Limits on short-range order in an alloy on the chain

The infinite chain has a site at every integer x, and R is the distance between two sites. A fraction θ of the sites hold solute atoms (n = 1), and the rest host atoms (n = 0). Each symmetry class of pairs has a mean P = ⟨nᵢnⱼ⟩ and a Warren–Cowley parameter α = (P − θ²)/(θ − θ²).

class | R² | example | pairs per site
1 | 1 | 0 to 1 | 1
2 | 4 | 0 to 2 | 1
3 | 9 | 0 to 3 | 1
5 | 25 | −4 to 1 | 1

Bound α₅ from both sides, over all arrangements with (θ, α₁, α₂, α₃) = (1/6, −0.15, 0.4, 0.15), (1/2, −0.3, 0.05, −0.6), (1/2, 0.7, 0.5, 0.25), (1/2, −0.2, −0.4, 0.7), (2/5, 0.25, −0.4, −0.6), (2/5, −0.05, −0.5, 0), (1/2, −0.5, 0, 0.15), (1/2, −0.5, 0, −0.3) or (1/6, 0.6, 0.3, 0.6).

An inequality that holds in every state of a small cluster can be averaged over all the cluster's symmetry images. That makes it a linear constraint on the moments (θ, P₁, P₂, P₃, P₅) in any configuration, periodic or not. Below, a, b, c, … are the values on a cluster's sites, in order, and brackets give the classes of their pairs. Coexisting domains of periodic structures attain any weighted mean of their moments.

For (1/6, −0.15, 0.4, 0.15), P = (1 + 5α)/36.
Trivially P₁ ≥ 0, so α₁ ≥ −1/5. Let I be the pure host, with moments (0, 0, 0, 0, 0). Let II be solute atoms only where x ≡ 0, 2 mod 5 (5-site cell), with moments (2/5, 0, 1/5, 1/5, 2/5). The mixture (7/12) I + (5/12) II attains it.
On the pair a at 0, b at 1 [in class 1], L₁ = ⟨b(1−a)⟩ = θ − P₁ ≥ 0.
P₁ = θ − L₁ ≤ 1/6, so α₁ ≤ 1. Let III be the pure solute, with moments (1, 1, 1, 1, 1). The mixture (5/6) I + (1/6) III attains it.

Now fix α₁ = −0.15, so that P₁ = 1/144.
Trivially P₂ ≥ 0, so α₂ ≥ −1/5. Let IV be solute atoms only where x ≡ 0 mod 3 (3-site cell), with moments (1/3, 0, 0, 1/3, 0). Let V be solute atoms only where x ≡ 0, 1, 4 mod 7 (7-site cell), with moments (3/7, 1/7, 0, 2/7, 0). The mixture (37/72) I + (7/16) IV + (7/144) V attains it.
On the pair 0, 2 [in class 2], L₂ = ⟨b(1−a)⟩ = θ − P₂ ≥ 0.
P₂ = θ − L₂ ≤ 1/6, so α₂ ≤ 1. Let VI be solute atoms only where x ≡ 0 mod 2 (2-site cell), with moments (1/2, 0, 1/2, 0, 0). The mixture (97/144) I + (23/72) VI + (1/144) III attains it.

Now fix α₂ = 0.4, so that P₁ = 1/144 and P₂ = 1/12.
Trivially P₃ ≥ 0, so α₃ ≥ −1/5. Let VII be solute atoms only where x ≡ 0 mod 4 (4-site cell), with moments (1/4, 0, 0, 0, 0). Let VIII be solute atoms only where x ≡ 0, 1, 2 mod 8 (8-site cell), with moments (3/8, 1/4, 1/8, 0, 0). The mixture (73/144) I + (11/36) VII + (1/36) VIII + (23/144) VI attains it.
On the straight row a at 0, b at 1, c at 3 [ab in class 1; bc in 2; ac in 3], the integer N = a+b−c has ⟨N⟩ = θ and ⟨N²⟩ = 3θ + 2P₁ − 2P₂ − 2P₃, so N(N−1) ≥ 0 gives L₃ = θ + P₁ − P₂ − P₃ ≥ 0.
P₃ = θ + P₁ − P₂ − L₃ ≤ 13/144, so α₃ ≤ 9/20. Let IX be host atoms only where x ≡ 0 mod 3 (3-site cell), with moments (2/3, 1/3, 1/3, 2/3, 1/3). The mixture (43/72) I + (11/48) IV + (11/72) VI + (1/48) IX attains it.

Now fix α₃ = 0.15, so that P₁ = 1/144, P₂ = 1/12 and P₃ = 7/144.
Trivially P₅ ≥ 0, so α₅ ≥ −1/5. Let X be solute atoms only where x ≡ 0, 1, 2, 3, 4 mod 10 (10-site cell), with moments (1/2, 2/5, 3/10, 1/5, 0). The mixture (53/96) I + (5/36) VII + (13/96) IV + (5/32) VI + (5/288) X attains it.
On the straight row −3, 0, 2 [bc in 2; ab in 3; ac in 5], (a+b−c)(a+b−c−1) ≥ 0 gives L₄ = θ − P₂ + P₃ − P₅ ≥ 0.
P₅ = θ − P₂ + P₃ − L₄ ≤ 19/144, so α₅ ≤ 3/4. Let XI be solute atoms only where x ≡ 0 mod 5 (5-site cell), with moments (1/5, 0, 0, 0, 1/5). Let XII be solute atoms only where x ≡ 0, 1 mod 5 (5-site cell), with moments (2/5, 1/5, 0, 0, 2/5). The mixture (79/144) I + (5/48) XI + (35/144) II + (5/144) XII + (5/72) VI attains it. These bounds on α₅ span 79% of a lone pair's range, −1/5 to 1.

For (1/2, −0.3, 0.05, −0.6), P = (1 + α)/4, so P₁ = 7/40, P₂ = 21/80 and P₃ = 1/10.
On the sites of L₄, (a+b+c−1)(a+b+c−2) ≥ 0 gives L₅ = 1 − 3θ + P₂ + P₃ + P₅ ≥ 0.
P₅ = 3θ + L₅ − 1 − P₂ − P₃ ≥ 11/80, so α₅ ≥ −9/20. Let XIII be solute atoms only where x ≡ 0, 1, 3, 4, 7 mod 10 (10-site cell), with moments (1/2, 1/5, 1/10, 2/5, 0). Let XIV be solute atoms only where x ≡ 0, 1 mod 4 (4-site cell), with moments (1/2, 1/4, 0, 1/4, 1/4). Let XV be solute atoms only where x ≡ 0, 1, 2 mod 6 (6-site cell), with moments (1/2, 1/3, 1/6, 0, 1/3). The mixture (3/8) VI + (3/16) XIII + (1/10) XIV + (27/80) XV attains it.
P₅ = θ − P₂ + P₃ − L₄ ≤ 27/80, so α₅ ≤ 7/20. Let XVI be host atoms only where x ≡ 0, 1 mod 5 (5-site cell), with moments (3/5, 2/5, 1/5, 1/5, 3/5). The mixture (7/48) II + (5/24) XII + (13/40) VI + (5/16) XVI + (1/120) III attains it. These bounds on α₅ span 40% of a lone pair's range, −1 to 1.

For (1/2, 0.7, 0.5, 0.25), P = (1 + α)/4, so P₁ = 17/40, P₂ = 3/8 and P₃ = 5/16.
On the sites of L₄, (a−b+c)(a−b+c−1) ≥ 0 gives L₆ = θ − P₂ − P₃ + P₅ ≥ 0.
P₅ = P₂ + P₃ + L₆ − θ ≥ 3/16, so α₅ ≥ −1/4. The mixture (29/160) I + (3/160) IV + (3/160) VI + (19/32) X + (3/16) III attains it.
P₅ = θ − P₂ + P₃ − L₄ ≤ 7/16, so α₅ ≤ 3/4. The mixture (3/10) I + (1/16) XII + (1/40) VI + (3/10) XV + (5/16) III attains it. These bounds on α₅ span 50% of a lone pair's range, −1 to 1.

For (1/2, −0.2, −0.4, 0.7), P = (1 + α)/4, so P₁ = 1/5, P₂ = 3/20 and P₃ = 17/40.
P₅ = P₂ + P₃ + L₆ − θ ≥ 3/40, so α₅ ≥ −7/10. The mixture (9/40) IV + (1/120) VI + (11/24) XIII + (1/12) X + (9/40) IX attains it.
On the sites of L₄, (b+c−a)(b+c−a−1) ≥ 0 gives L₇ = θ + P₂ − P₃ − P₅ ≥ 0.
P₅ = θ + P₂ − P₃ − L₇ ≤ 9/40, so α₅ ≤ −1/10. The mixture (3/8) IV + (1/16) II + (1/4) XIV + (21/80) IX + (1/20) III attains it. These bounds on α₅ span 30% of a lone pair's range, −1 to 1. They rule out α₅ = 0.

For (2/5, 0.25, −0.4, −0.6), P = (4 + 6α)/25, so P₁ = 11/50, P₂ = 8/125 and P₃ = 2/125.
On the straight row a at −2, b at 0, c at 1, d at 3 [bc in 1; ab, cd in 2; ac, bd in 3; ad in 5], N = a+b+c+d has ⟨N⟩ = 4θ and ⟨N²⟩ = 4θ + 2P₁ + 4P₂ + 4P₃ + 2P₅, so (N−1)(N−2) ≥ 0 gives L₈ = 1 − 4θ + P₁ + 2P₂ + 2P₃ + P₅ ≥ 0.
P₅ = 4θ + L₈ − 1 − P₁ − 2P₂ − 2P₃ ≥ 11/50, so α₅ ≥ 1/4. The mixture (8/125) VII + (38/125) VIII + (21/50) XII + (7/125) V + (39/250) XV attains it.
P₅ = θ − P₂ + P₃ − L₄ ≤ 44/125, so α₅ ≤ 4/5. The mixture (21/250) I + (33/50) XII + (3/125) VI + (27/125) XV + (2/125) III attains it. These bounds on α₅ span 33% of a lone pair's range, −2/3 to 1. They rule out α₅ = 0.

For (2/5, −0.05, −0.5, 0), P = (4 + 6α)/25, so P₁ = 37/250, P₂ = 1/25 and P₃ = 4/25.
P₅ = 4θ + L₈ − 1 − P₁ − 2P₂ − 2P₃ ≥ 13/250, so α₅ ≥ −9/20. The mixture (26/125) VII + (21/125) VIII + (189/500) V + (19/500) VI + (26/125) XIV attains it.
P₅ = θ + P₂ − P₃ − L₇ ≤ 7/25, so α₅ ≤ 1/2. The mixture (81/250) IV + (3/50) II + (27/50) XII + (6/125) XIV + (7/250) III attains it. These bounds on α₅ span 57% of a lone pair's range, −2/3 to 1.

For (1/2, −0.5, 0, 0.15), P = (1 + α)/4, so P₁ = 1/8, P₂ = 1/4 and P₃ = 23/80.
P₅ = P₂ + P₃ + L₆ − θ ≥ 3/80, so α₅ ≥ −17/20. The mixture (9/80) IV + (27/80) VI + (7/16) XIII + (9/80) IX attains it.
On the straight row −4, 0, 1 [bc in 1; ab in a further class 4, with R² = 16; ac in 5], (b+c−a)(b+c−a−1) ≥ 0 gives θ + P₁ − P₅ − P₄ ≥ 0. On the straight row a at −1, b at 0, c at 1, d at 2, e at 3 [ab, bc, cd, de in 1; ac, bd, ce in 2; ad, be in 3; ae in 4], N = a+b+c+d+e has ⟨N⟩ = 5θ and ⟨N²⟩ = 5θ + 8P₁ + 6P₂ + 4P₃ + 2P₄, so (N−2)(N−3) ≥ 0 gives 3 − 10θ + 4P₁ + 3P₂ + 2P₃ + P₄ ≥ 0. Adding these two cancels P₄ and leaves L₉ = 3 − 9θ + 5P₁ + 3P₂ + 2P₃ − P₅ ≥ 0.
P₅ = 3 − 9θ + 5P₁ + 3P₂ + 2P₃ − L₉ ≤ 9/20, so α₅ ≤ 4/5. Let XVII be host atoms only where x ≡ 0, 2 mod 5 (5-site cell), with moments (3/5, 1/5, 2/5, 2/5, 3/5). The mixture (13/32) II + (1/80) VI + (7/40) XIV + (13/32) XVII attains it. These bounds on α₅ span 83% of a lone pair's range, −1 to 1.

For (1/2, −0.5, 0, −0.3), P = (1 + α)/4, so P₁ = 1/8, P₂ = 1/4 and P₃ = 7/40.
P₅ = 3θ + L₅ − 1 − P₂ − P₃ ≥ 3/40, so α₅ ≥ −7/10. The mixture (9/20) VI + (1/4) XIII + (3/10) XIV attains it.
P₅ = 3 − 9θ + 5P₁ + 3P₂ + 2P₃ − L₉ ≤ 9/40, so α₅ ≤ −1/10. The mixture (1/8) II + (7/20) VI + (2/5) XIV + (1/8) XVII attains it. These bounds on α₅ span 30% of a lone pair's range, −1 to 1. They rule out α₅ = 0.

For (1/6, 0.6, 0.3, 0.6), P = (1 + 5α)/36, so P₁ = 1/9, P₂ = 5/72 and P₃ = 1/9.
On the straight row −4, 0, 1 [bc in 1; ab in 4; ac in 5], (a−b+c)(a−b+c−1) ≥ 0 gives θ − P₁ + P₅ − P₄ ≥ 0. On the straight row a at −1, b at 0, c at 1, d at 2, e at 3 [ab, bc, cd, de in 1; ac, bd, ce in 2; ad, be in 3; ae in 4], N = a−b+c−d+e has ⟨N⟩ = θ and ⟨N²⟩ = 5θ − 8P₁ + 6P₂ − 4P₃ + 2P₄, so N(N−1) ≥ 0 gives 2θ − 4P₁ + 3P₂ − 2P₃ + P₄ ≥ 0. Adding these two cancels P₄ and leaves L₁₀ = 3θ − 5P₁ + 3P₂ − 2P₃ + P₅ ≥ 0.
P₅ = 5P₁ + 2P₃ + L₁₀ − 3θ − 3P₂ ≥ 5/72, so α₅ ≥ 3/10. The mixture (17/24) I + (5/72) XIII + (1/9) XIV + (5/72) X + (1/24) III attains it.
P₅ = θ + P₂ − P₃ − L₇ ≤ 1/8, so α₅ ≤ 7/10. The mixture (17/24) I + (1/24) IV + (5/72) XII + (1/9) XIV + (5/72) III attains it. These bounds on α₅ span 33% of a lone pair's range, −1/5 to 1. They rule out α₅ = 0.

The searches whose results were kept took 0.2 s, with candidate clusters and inequalities already listed.